Uncertainty principles compared for a Coulomb-plus-linear potential in four dimensions

(a) A particle in four dimensions has H = −∇² + V with V = r − 1/r (ħ²/2m = 1). E₀ is its lowest energy with angular momentum ℓ = 2. Find which inequalities for the kinetic energy T bound E₀, and how well.
(b) As in (a), with V = 4r − 1/r.

Bounds are rounded outwards (lower ones down, upper ones up). Gaps and percentages come from the rounded numbers as printed.

(a) Writing ψ = r²Yf(r), with Y a spherical harmonic, makes f a radial function in 8 dimensions, with ∇²f = f″ + 7f′/r and weight r⁷.

The radial field r^q has divergence (q + 7)r^(q − 1), so Cauchy–Schwarz gives 4T⟨r^(2q)⟩ ≥ (q + 7)²⟨r^(q − 1)⟩². The power means ⟨r^k⟩^(1/k) grow with k.

Hardy, q = −1. T ≥ 9⟨1/r²⟩, so H ≥ U = r − 1/r + 9/r², and
  r²(U − 53/15) = r³ − 53r²/15 − r + 9 = (r − 5/2)²(r + 57/40) + (1/24)(r − 3/2)² ≥ 0
gives E₀ ≥ 53/15 > 3.5333.

Coulomb, q = 0. With s = 1/⟨1/r⟩, T ≥ 49/(4s²), while ⟨r⟩ ≥ s and ⟨1/r⟩ = 1/s. So ⟨H⟩ ≥ F = s − 1/s + 49/(4s²), and
  s²(F − 4) = s³ − 4s² − s + 49/4 = s(s − 11/4)² + (3/2)(s − 137/48)² + 47/1536 ≥ 0
gives E₀ ≥ 4.

Heisenberg, q = 1. With s = √⟨r²⟩, T ≥ 16/s². But ⟨r⟩ ≤ s and ⟨1/r⟩ ≥ 1/s point the wrong way for r and −1/r, so the minimum of s − 1/s + 16/s², about 4.442, is not shown to be a bound. Numerically it lies above E₀.

Sharing T. A share α holds off the attraction, as αT − ⟨1/r⟩ ≥ −1/(49α) by q = 0, and the rest uses q = 1/2, with s = ⟨r⟩ and T ≥ 225/(16s²). The best share is near 0.11. For α = 1/8 the rest is at least F = s + 1575/(128s²), and
  s²(F − 109/25) = s³ − 109s²/25 + 1575/128 = s(s − 29/10)² + (36/25)(s − 841/288)² + 1469/57600 ≥ 0
gives E₀ ≥ −8/49 + 109/25 = 5141/1225 > 4.1967.

Upper bound. The mean energy of any trial state is at least E₀. The state f = e^(−a²r²/2) has ⟨rⁿ⁺²⟩/⟨rⁿ⟩ = (n + 8)/(2a²) and ⟨r⟩ = 35√π/(32a), and kinetic energy 4a². So ⟨H⟩ = 4a² + 35√π/(32a) − 5√π·a/16, which has a minimum near a = 0.647, and a = 2/3 gives E₀ ≤ 16/9 + 105√π/64 − 5√π/24 = 16/9 + 275√π/192 < 4.3165.

A more flexible state does better. Take f = (1 − r/8)φ with φ = r^(5/3) e^(−5r/3), so that f′/φ = 5r/24 − 2 + 5/(3r). Averaging over the normalized φ², ⟨rⁿ⁺¹⟩/⟨rⁿ⟩ = (3n + 34)/10, so ⟨1/r²⟩ = 25/217, ⟨1/r⟩ = 10/31, ⟨r⟩ = 17/5, ⟨r²⟩ = 629/50 and ⟨r³⟩ = 1258/25. Then
  norm = ⟨r²/64 − r/4 + 1⟩ = 629/3200 − 17/20 + 1 = 1109/3200
  kinetic = ⟨25r²/576 − 5r/6 + 169/36 − 20/(3r) + 25/(9r²)⟩ = 629/1152 − 17/6 + 169/36 − 200/93 + 625/1953 = 48047/83328
  potential = ⟨r³/64 − r²/4 + 63r/64 + 1/4 − 1/r⟩ = 629/800 − 629/200 + 1071/320 + 1/4 − 10/31 = 45411/49600
and E₀ ≤ (48047/83328 + 45411/49600)/(1109/3200) < 4.3056.

So 4.1967 ≤ E₀ ≤ 4.3056, a gap of 6.5% of the kinetic energy (1.68). Numerically (uncertified) E₀ ≈ 4.30197. On the same scale the lower bounds 3.5333, 4.0000 and 4.1967 miss it by 46%, 18% and 6.3%, and the upper bounds 4.3165 and 4.3056 by 0.86% and 0.22%.

(b) Hardy, q = −1. T ≥ 9⟨1/r²⟩, so H ≥ U = 4r − 1/r + 9/r², and
  r²(U − 743/80) = 4r³ − 743r²/80 − r + 9 = (r − 8/5)²(4r + 281/80) + 1/125 ≥ 0
gives E₀ ≥ 743/80 > 9.287.

Coulomb, q = 0. With s = 1/⟨1/r⟩, T ≥ 49/(4s²), while ⟨r⟩ ≥ s and ⟨1/r⟩ = 1/s. So ⟨H⟩ ≥ F = 4s − 1/s + 49/(4s²), and
  s²(F − 52/5) = 4s³ − 52s²/5 − s + 49/4 = 4s(s − 9/5)² + 4(s − 7/4)² + s/25 ≥ 0
gives E₀ ≥ 52/5 = 10.4.

Heisenberg, q = 1. With s = √⟨r²⟩, T ≥ 16/s². But ⟨r⟩ ≤ s and ⟨1/r⟩ ≥ 1/s point the wrong way for 4r and −1/r, so the minimum of 4s − 1/s + 16/s², about 11.49, is not shown to be a bound. Numerically it lies above E₀.

Sharing T. A share α holds off the attraction, as αT − ⟨1/r⟩ ≥ −1/(49α) by q = 0, and the rest uses q = 1/2, with s = ⟨r⟩ and T ≥ 225/(16s²). The best share is near 0.071. For α = 1/15 the rest is at least F = 4s + 105/(8s²), and
  s²(F − 449/40) = 4s³ − 449s²/40 + 105/8 = (s − 15/8)²(4s + 37/10) + (3/40)(s − 5/4)² ≥ 0
gives E₀ ≥ −15/49 + 449/40 = 21401/1960 > 10.918.

Upper bound. The state f = e^(−a²r²/2) has ⟨rⁿ⁺²⟩/⟨rⁿ⟩ = (n + 8)/(2a²) and ⟨r⟩ = 35√π/(32a), and kinetic energy 4a². So ⟨H⟩ = 4a² + 35√π/(8a) − 5√π·a/16, which has a minimum near a = 1.01, and a = 1 gives E₀ ≤ 4 + 35√π/8 − 5√π/16 = 4 + 65√π/16 < 11.201.

A more flexible state does better. Take f = (1 − r/5)φ with φ = r² e^(−14r/5), so that f′/φ = 14r/25 − 17/5 + 2/r. Averaging over the normalized φ², ⟨rⁿ⁺¹⟩/⟨rⁿ⟩ = 5(n + 12)/28, so ⟨1/r²⟩ = 392/1375, ⟨1/r⟩ = 28/55, ⟨r⟩ = 15/7, ⟨r²⟩ = 975/196 and ⟨r³⟩ = 4875/392. Then
  norm = ⟨r²/25 − 2r/5 + 1⟩ = 39/196 − 6/7 + 1 = 67/196
  kinetic = ⟨196r²/625 − 476r/125 + 69/5 − 68/(5r) + 4/r²⟩ = 39/25 − 204/25 + 69/5 − 1904/275 + 1568/1375 = 1948/1375
  potential = ⟨4r³/25 − 8r²/5 + 99r/25 + 2/5 − 1/r⟩ = 195/98 − 390/49 + 297/35 + 2/5 − 28/55 = 2595/1078
and E₀ ≤ (1948/1375 + 2595/1078)/(67/196) < 11.187.

So 10.918 ≤ E₀ ≤ 11.187, a gap of 6.6% of the kinetic energy (4.10). Numerically (uncertified) E₀ ≈ 11.1767. On the same scale the lower bounds 9.287, 10.400 and 10.918 miss it by 46%, 19% and 6.3%, and the upper bounds 11.201 and 11.187 by 0.59% and 0.25%.